Casimir bounds for spins 1/2 on a centred cube

All 9 sites have spin s = 1/2. H = Σ J Sᵢ·Sⱼ over 20 bonds:
J = 3 on 1–9, 2–9, 3–9, 4–9, 5–9, 6–9, 7–9, 8–9
J = 1 on 1–2, 1–4, 1–6, 2–3, 2–7, 3–4, 3–8, 4–5, 5–6, 5–8, 6–7, 7–8
Bound E₀, the lowest of its 512 energies, by splitting H into solvable pieces.

Bounds are rounded outwards (lower ones down, upper ones up). Gaps, the slack and its shares come from the printed numbers.

If H is a sum of pieces, E₀ is at least the sum of their lowest eigenvalues. S(A) sums the spins on the sites A, so S(A)² = Σ s(s+1) + 2Σ Sᵢ·Sⱼ. Two such spins of sizes a and b, coupled to c (written a ⊗ b → c), have S(A)·S(B) = [c(c+1) − a(a+1) − b(b+1)]/2. Images are under the 48 symmetries generated by (1 2)(3 4)(5 8)(6 7), (1 2)(3 6)(4 7)(5 8) and (1 4 3 2)(5 8 7 6).

Minimizing each bond, E₀ ≥ −12×(1/2)×(1/2 + 1) − 8×3×(1/2)×(1/2 + 1) = −27. That would need S₉·S(1…8) = −8×0.75 = −6, below its minimum −2.5.

A star is a site with some of its neighbours. A linear program shares the couplings among stars:
  2.5 S₉·S(1…8) ≥ −2.5×(1/2)×(4 + 1) = −6.25
  0.5 S₁·S(2,4,6,9) ≥ −0.5×(1/2)×(2 + 1) = −0.75 [8 images]
Pairs in several pieces get their full J: 2×0.5 = 1 on 1–2; 2.5 + 0.5 = 3 on 1–9 (and pairs equivalent by symmetry). So E₀ ≥ −6.25 − 8×0.75 = −12.25. No weights do better: ⟨Sᵢ·Sⱼ⟩ = −19/48 on 1–2, 1–4, 1–6, 2–3, 2–7, 3–4, 3–8, 4–5, 5–6, 5–8, 6–7, 7–8; −0.3125 on 1–9, 2–9, 3–9, 4–9, 5–9, 6–9, 7–9, 8–9 obeys all such inequalities at this energy. But it makes S(1,2,9)² = 2.25 + 2×(−19/48 − 2×0.3125) = 5/24, below its minimum 0.75.

Adding triangles:
  0.5 S(1,2,9)² ≥ 0.5×(1/2)×(3/2) = 0.375 [12 images]
Pairs in several pieces get their full J: 3×1 = 3 on 1–9 (and pairs equivalent by symmetry). Subtract the squares' s(s+1) terms, 18×0.75 = 13.5. So E₀ ≥ 12×0.375 − 13.5 = −9. Bicliques such as S(1,3)·S(2,4,9) gain nothing.

S(A)², S(B)² and S(A)·S(B) commute, so mixed pieces are solvable too, bonded or not:
  3 S₉·S(1…8) + 0.4 S(1…8)² is least at 1/2 ⊗ 1 → 1/2: 3×(−1) + 0.4×2 = −2.2
  −0.4 S₁·S(3,5,7,8) + 0.05 S(3,5,7,8)² is least at 1/2 ⊗ 2 → 5/2: −0.4×1 + 0.05×6 = −0.1 [8 images]
  −0.2 S₁·S₃ ≥ −0.2×(1/2)×(1/2) = −0.05; likewise S₁·S₅, S₁·S₇, S₂·S₄, S₂·S₆, S₂·S₈, S₃·S₅, S₃·S₇, S₄·S₆, S₄·S₈, S₅·S₇ and S₆·S₈
Pairs in several pieces get their full J: 0.8 + 2×0.1 = 1 on 1–2; 0.8 + 2×0.1 − 0.2 − 2×0.4 = 0 on 1–3; 0.8 − 2×0.4 = 0 on 1–8 (and pairs equivalent by symmetry). Subtract the squares' s(s+1) terms, 4.8×0.75 = 3.6. So E₀ ≥ −2.2 − 8×0.1 − 12×0.05 − 3.6 = −7.2.

Any state's mean energy bounds E₀ from above. A collinear state with 2…7 down frustrates 1–9, 2–3, 2–7, 3–4, 4–5, 5–6, 6–7, 8–9 and gives −6×0.75 − 6×0.25 + 6×0.25 + 2×0.75 = −3. In a coupled state Sᵢ acts as gᵢS(A) (projection theorem), with g = 1 at first. Joining A to B adds the energy K times the product S(A)·S(B), where K = Σ J gᵢgⱼ over the bonds between them:
  Align S(1,3,5,7) to 2: g = 1/4.
  Align S(2,4,6,8) to 2: g = 1/4.
  S(1,3,5,7) with S(2,4,6,8), 2 ⊗ 2 → 2: product (6 − 6 − 6)/2 = −3, K = 12×1×(1/4)×(1/4) = 0.75, energy −2.25; g scales by 1/2 and 1/2.
  S(1…8) with S₉, 2 ⊗ 1/2 → 3/2: product (3.75 − 6 − 0.75)/2 = −1.5, K = 8×3×(1/8) = 3, energy −4.5.
So E₀ ≤ −2.25 − 4.5 = −6.75, with S = 3/2.

method | certified E₀ | relative gap to −6.9999
20 bonds | ≥ −27.0000 | 286%
+ 335 stars | ≥ −12.2500 | 75%
+ 12 triangles | ≥ −9.0000 | 29%
+ 50 bicliques | ≥ −9.0000 | 29%
21 pieces as above | ≥ −7.2000 | 2.9%
SDP, ⟨O†O⟩ ≥ 0 for O linear in the spins (4 moments, <0.1 s) | ≥ −13.5001 | 93%
SDP, O quadratic (22 moments, <0.1 s) | ≥ −7.1207 | 1.7%
collinear | ≤ −3.0000 | 57%
coupled | ≤ −6.7500 | 3.6%
diagonalization (blocks ≤ 48, <0.1 s) | −7.0001 to −6.9999 | 0

Uncertified ⟨Sᵢ·Sⱼ⟩, averaged over images, in the ground state (coupled state in brackets): −0.333 (−0.188) on 1–2, −0.125 (−0.188) on 1–9. The last split's slack, −6.9999 + 7.2 = 0.2001, divides among its pieces by how far their means in that state (from unrounded correlations) exceed their minima:
piece | mean | minimum | share with images
−0.4 S₁·S(3,5,7,8) + 0.05 S(3,5,7,8)² | −0.0813 | −0.1 | 75%
−0.2 S₁·S₃ | −0.0458 | −0.05 | 25%
3 S₉·S(1…8) + 0.4 S(1…8)² | −2.2 | −2.2 | 0%

Diagonalization finds S = 1/2 for the ground state, not the coupled state's 3/2. It puts other total spins, led by 3/2, above −6.9143, so at least 0.0856 higher.